The low levels of Be₂Li₂H₄¹⁷⁺ as a piece of the face-centred cubic lattice

Nuclei 1–8, of charges 1, 4, 1, 3, 3, 4, 1, 1, are fixed at (0,1,0), (1,0,2), (1,1,1), (2,0,1), (2,1,2), (3,0,2), (3,1,1) and (4,2,1), in units of 0.6/√2. An electron in ℝ³, at distances r₁, …, r₈ from them, has H = −½Δ − 1/r₁ − 4/r₂ − 1/r₃ − 3/r₄ − 3/r₅ − 4/r₆ − 1/r₇ − 1/r₈ in atomic units. Which levels lie below −15.68, and in what order?

Bounds are rounded outwards (lower ones down, upper ones up). Gaps come from the printed bounds.

The point group C₂ makes the sites within {1,8}, {2,6}, {3,7} and {4,5} equivalent. Its 2 symmetry sectors are named here by a function that belongs to each, about the centroid, (s) being the invariant one. The second level of (s) is called 2(s). One s orbital on each of the 8 sites spans 4×(s) and 4×(x), and the 24 p orbitals span 12×(s) and 12×(x).

The table gives the distances Rᵢⱼ and, from their unrounded values, the potential of the other charges Zⱼ and ⟨H⟩ (rounded up) in each nucleus's own 1s orbital.
site | to 1 | to 2 | to 3 | to 4 | to 5 | to 6 | to 7 | to 8 | Σ Zⱼ/Rᵢⱼ | 1s energy
1 | 0 | 1.04 | 0.6 | 1.04 | 1.2 | 1.59 | 1.34 | 1.8 | 14.7 | −11.7
2 | 1.04 | 0 | 0.6 | 0.6 | 0.6 | 0.849 | 1.04 | 1.59 | 18.9 | −26.5
3 | 0.6 | 0.6 | 0 | 0.6 | 0.6 | 1.04 | 0.849 | 1.34 | 24.1 | −14.2
4 | 1.04 | 0.6 | 0.6 | 0 | 0.6 | 0.6 | 0.6 | 1.2 | 23.5 | −26.2

By Birman–Schwinger, the levels below −(5.6)²/2 are as many as the eigenvalues above 5.6 of Σ ZᵢPᵢₙ/n, where Zᵢ is site i's charge and Pᵢₙ projects on its shell n of Sturmians (hydrogen orbitals with exponent 5.6) in the inner product of −½Δ + 15.68. Past shell N, replacing 1/n by 0 can only lower that count, and by 1/(N+1) only raise it. The larger count is finite once 18/(N+1) < 5.6, from N = 3 on. Interval arithmetic gives these numbers of levels in each sector, and of states in all:
N | (s) | (x) | states | time
2 | ≥1 | ≥0 | ≥1 | 7 ms
3 | 2–6 | 2–4 | 4–10 | 20 ms
4 | 2–4 | 2–3 | 4–7 | 40 ms
6 | 3 | 2–3 | 5–6 | 0.2 s
8 | 3 | 3 | 6 | 1.2 s
So exactly 6 states, not counting spin, lie below −15.68.

Moving the exponent from 5.6 until a count changes encloses each level E.
level | N=4 (0.4 s) | N=6 (0.8 s) | N=8 (2.8 s) | functions | last gap/(−E)
1(s) | [−32.0, −29.3] | [−31.41, −30.73] | [−31.31, −31.08] | 816 | 0.7%
2(s) | [−23.6, −19.2] | [−22.4, −21.1] | [−22.11, −21.64] | 816 | 2%
3(s) | [−18.7, −14.2] | [−17.9, −16.6] | [−17.64, −17.30] | 816 | 2%
1(x) | [−27.3, −22.1] | [−26.0, −24.2] | [−25.63, −25.03] | 816 | 2%
2(x) | [−23.2, −19.9] | [−22.51, −21.70] | [−22.38, −22.11] | 816 | 1%
3(x) | [−17.5, −12.7] | [−16.6, −15.5] | [−16.39, −16.03] | 816 | 2%
Of 9 pairs of levels in different sectors, these columns order 6, 7 and 8. N = 8 proves 1(s) < 1(x) < (2(x), 2(s), overlapping) < 3(s) < 3(x).

The counts are also what Lehmann's method needs. If (H−λ)(H+15.68) is negative on the span of m independent trial functions of a sector, the top m of its counted levels lie above λ. With Ritz's upper bounds, even-tempered s, p, d and f Gaussians of that symmetry give
1(s) in [−31.229288, −31.229218], 2(s) in [−21.94364, −21.94314] and 3(s) in [−17.54533, −17.54467] (608 functions, 78 s);
1(x) in [−25.42146, −25.42129], 2(x) in [−22.29888, −22.29863] and 3(x) in [−16.2783, −16.2759] (608 functions, 79 s).
Taking the better of each pair of bounds, 1(s) < 1(x) < 2(x) < 2(s) < 3(s) < 3(x).

The first excitation, to 1(x), costs between 5.80 and 5.81.

With all lengths times 0.5, N = 8 gives 1(s) in [−51.44, −51.33], 1(x) in [−34.14, −33.90], 2(x) in [−29.455, −29.363], 2(s) in [−29.43, −29.33], 3(s) in [−22.28, −22.19] and 3(x) in [−18.97, −18.78]. These enclosures don't show that any pair changes order.